Weighted clusters for the spin-1/2 J–Q model on a bond-depleted square lattice, J = (1, 1, 1), Q = 0.5

Spins 1/2 sit on an infinite square lattice with 1/8 of its bonds removed. Its 2D cell has four sites (A1, A2, B1, B2), and B1(1,0) is B1 shifted by (1,0) cells. Each cell's seven bonds form three symmetry classes:
class 1, J₁ = 1: A1–B1, A1–B1(1,0), A2–B2, A2–B2(−1,0) (making chains)
class 2, J₂ = 1: A1–B2, A2–B1 (making dimers)
class 3, J₃ = 1: A1–A2(0,−1) (making dimers)
H = Σ J Sᵢ·Sⱼ − Q Σ R counts each bond once, with Q = 0.5 and ħ = 1. Each cell has a term R on the rings A1–B1–A2–B2 and A1–B1(1,0)–A2(1,0)–B2. On a ring 1–2–3–4, R = Π₁₂Π₃₄ + Π₁₄Π₂₃, with the singlet projector Πᵢⱼ = 1/4 − Sᵢ·Sⱼ. Bound the ground-state energy per site, e.

Bounds are rounded outwards (lower ones down, upper ones up). Unless stated otherwise, gaps and percentages come from the printed numbers.

Let c₁, c₂, c₃ be the means of ⟨S·S⟩ over each class and r that of ⟨R⟩ over the rings. Then e = c₁ + 0.5 c₂ + 0.25 c₃ − 0.25 r. One bond has S·S = −3/4, 1/4 at total spin 0, 1, with levels −0.75, 0.25. R lies between 0 and 3/2. Term by term, e ≥ −(9/4) × 0.75 = −1.6875.

Any state bounds e from above. These repeat a unit along the given cell vectors, perhaps with commuting or disjoint gates on top, so that interval arithmetic can evaluate them on the infinite lattice.
optimized unit | repeated by | e ≤
eight unentangled spins | (1,2) (1,0) | −0.5625 + 10⁻⁶
two 12-site clusters | (3,0) (1,2) | −0.8396
two 12-site clusters joined by six 4-site gates | (3,0) (1,2) | −0.8536

For Anderson's cluster bound, spread one cell's total couplings, 4 for c₁, 2 for c₂, 1 for c₃ and −1 for r, over the matching terms in a cluster, to make an operator W. Averaged over its symmetry copies, ⟨W⟩ = 4e in the ground state, so e ≥ λ/4 for its lowest eigenvalue λ. The weights can be tuned, and other terms added with weights that cancel over equivalent places, since neither changes that average. These are six of 50 clusters tried with tuned weights, each the best trade-off of bound and simplicity in its size range, except IV, picked as a weaker contrast:
I, A1 with its four neighbours and two further sites: A1, A2(0,−1), B2, B1, B1(1,0), A2, A2(1,0)
II, A1 with its four neighbours and four further sites: A1, A2(0,−1), B2, B1, B1(1,0), A2, A2(1,0), B2(1,0), B2(−1,0)
III, A1 with its four neighbours and six further sites: A1, A2(0,−1), B2, B1, B1(1,0), A2, A2(1,0), A1(1,0), A1(−1,0), B2(1,0), B2(−1,0)
IV, a class-3 bond with its six neighbours and four further sites: A1, A2(0,−1), B2, B1(0,−1), B1, B1(1,0), B2(0,−1), B2(−1,−1), A2, A1(0,−1), A2(1,0), A1(−1,−1)
V, A1 with its four neighbours and eight further sites: A1, A2(0,−1), B2, B1, B1(1,0), A2, A2(1,0), A1(1,0), A1(−1,0), B2(1,0), B2(−1,0), A1(0,1), A1(1,1)
VI, A1 with its four neighbours and nine further sites: A1, A2(0,−1), B2, B1(0,−1), B1, B1(1,0), A2, A2(1,0), A1(1,0), A1(−1,0), B2(1,0), B2(−1,0), A1(0,1), A1(1,1)

The table has certified lower bounds on e, with the number of free weights in brackets. The gap is from a row's best bound to the best trial state's energy, relative to 0.8224, that state's depth below the infinite-temperature energy −0.03125.
cluster | sites | bonds by class | equal weights | tuned weights | added pair terms | added four-site terms | gap | seconds
I | 7 | 4+3+1 | −0.9852 | −0.9291 (2) | none free | none free | 9.2% | <0.1
II | 9 | 6+3+1 | −0.9221 | −0.9121 (3) | −0.9090 (6) | −0.9063 (24) | 6.4% | 0.4
III | 11 | 8+5+1 | −0.9759 | −0.9055 (6) | −0.9002 (13) | −0.8990 (109) | 5.5% | 31
IV | 12 | 8+6+1 | −0.9826 | −0.9169 (2) | none free | none free | 7.7% | 0.5
V | 13 | 8+5+3 | −0.9358 | −0.8959 (7) | −0.8887 (22) | not run | 4.3% | 3
VI | 14 | 8+6+3 | −0.9514 | −0.8955 (8) | −0.8887 (25) | not run | 4.3% | 6
On V, tuned weights close 49% of the gap from −0.9358 and added pair terms 8.8%. The 11 sites of III beat the 12 of IV by 0.0179.

Number the sites of V from 1 to 13. Each row's terms share its weight evenly.
for | terms | equal weight | mean in a ground state of that W | tuned weight
c₁ | 1–4, 1–5 | 1 | −0.276 | 1.6
c₁ | 3–6, 3–7 | 1 | −0.280 | 2
c₁ | 4–9, 5–8 | 1 | −0.418 | −0.1
c₁ | 6–11, 7–10 | 1 | −0.403 | 0.5
c₂ | 1–3 | 0.4 | −0.526 | 1.5
c₂ | 4–6, 5–7 | 0.8 | −0.461 | 1.1
c₂ | 8–10, 9–11 | 0.8 | −0.555 | −0.6
c₃ | 1–2 | 1/3 | −0.197 | 0.4
c₃ | 6–12, 7–13 | 2/3 | −0.165 | 0.6
r | 1–4–6–3, 1–5–7–3 | −0.5 | 1.032 | −0.3
r | 8–5–7–10, 9–4–6–11 | −0.5 | 1.304 | −0.7
Equal weights let c₁ be −0.418 on 4–9 but −0.276 on the equivalent 1–4. Tuning gives these two terms the weights −0.050 and 0.80, and both means become −0.306 in a mixture of the tuned W's lowest states. For total Sᶻ = 1/2, 3/2, 5/2, 7/2, 9/2, W's lowest levels are −3.5844, −3.5844, −3.4963, −3.3866, −2.4560, and no other sector goes below the least of them. With these rounded weights, interval Cholesky factorization proves W ≥ −3.5844, so e ≥ −0.8961. The table's −0.8959 comes from a separate certificate, with the weights tuned to seven decimals.

That optimum still tells apart operators that the lattice makes equivalent. Added terms equalize the sets (a), (b) and (c) in turn, each the best of up to four tried, using five of the 15 further free weights.
set | added terms | mean just before its turn | weight
(a) | S·S on 2–4, 2–5 | 0.135 | −0.07
(a) | S·S on 3–12, 3–13 | 0.107 | −0.16
(a) | S·S on 10–13, 11–12 | 0.200 | 0.23
(b) | S·S on 2–8, 2–9 | −0.181 | −0.09
(b) | S·S on 6–13, 7–12 | −0.113 | 0.09
(c) | S·S on 1–8, 1–9 | 0.124 | 0.12
(c) | S·S on 6–7 | 0.121 | −0.15
(c) | S·S on 12–13 | 0.229 | 0.03
The eleven earlier weights are now 1.19, 1.68, 0.27, 0.86, 0.94, 1.51, −0.45, 0.35, 0.65, −0.62, −0.38. With this rounding, W ≥ −3.5577, so e ≥ −0.8895, a gain of 0.0066. With unrounded weights, the three steps bring 79%, 10% and 11% of the gain. The table's −0.8887 comes from a separate certificate, with all 22 free weights tuned to seven decimals.

The best lower bound is the table's entry for V with added pair terms, whose certificate isn't printed. So −0.8887 ≤ e ≤ −0.8536, which is 0.2911 to 0.3262 below the unentangled state's −0.5625. Diagonalizing 16 sites with periods (2,0) (1,2) gives an uncertified −0.8967, which the lower bound rules out for the infinite lattice.
uncertified mean | optimum of cluster V | best trial state | difference × coefficient in e
c₁ | −0.2987 | −0.2640 | 0.0347
c₂ | −0.5356 | −0.5582 | −0.0113
c₃ | −0.1414 | −0.0931 | 0.0121
r | 1.1471 | 1.1488 | −0.0004
The last column adds up to 0.0351, which is cluster V's gap.

Retuning cluster V, without added terms, at other values of Q gives these bounds, beside its uncertified means:
Q | e ≥ | c₁ | c₂ | c₃ | r
−0.1 | −0.5921 | −0.38 | −0.36 | −0.32 | 0.85
0.1 | −0.6832 | −0.36 | −0.42 | −0.26 | 0.97
0.3 | −0.7853 | −0.33 | −0.48 | −0.21 | 1.07
0.7 | −1.0124 | −0.28 | −0.56 | −0.13 | 1.19
0.9 | −1.1327 | −0.26 | −0.59 | −0.11 | 1.22
1.3 | −1.3803 | −0.23 | −0.62 | −0.08 | 1.25
Used as a trial state at another Q, the original ground state has energy e + (−0.5 r)(Q − 0.5), which can't be below that row's bound. Since e ≤ −0.8536, Q = 1.3 gives r ≤ (−1.3803 + 0.8536)/(−0.4) ≤ 1.317 and Q = −0.1 gives r ≥ (−0.5921 + 0.8536)/0.3 ≥ 0.871.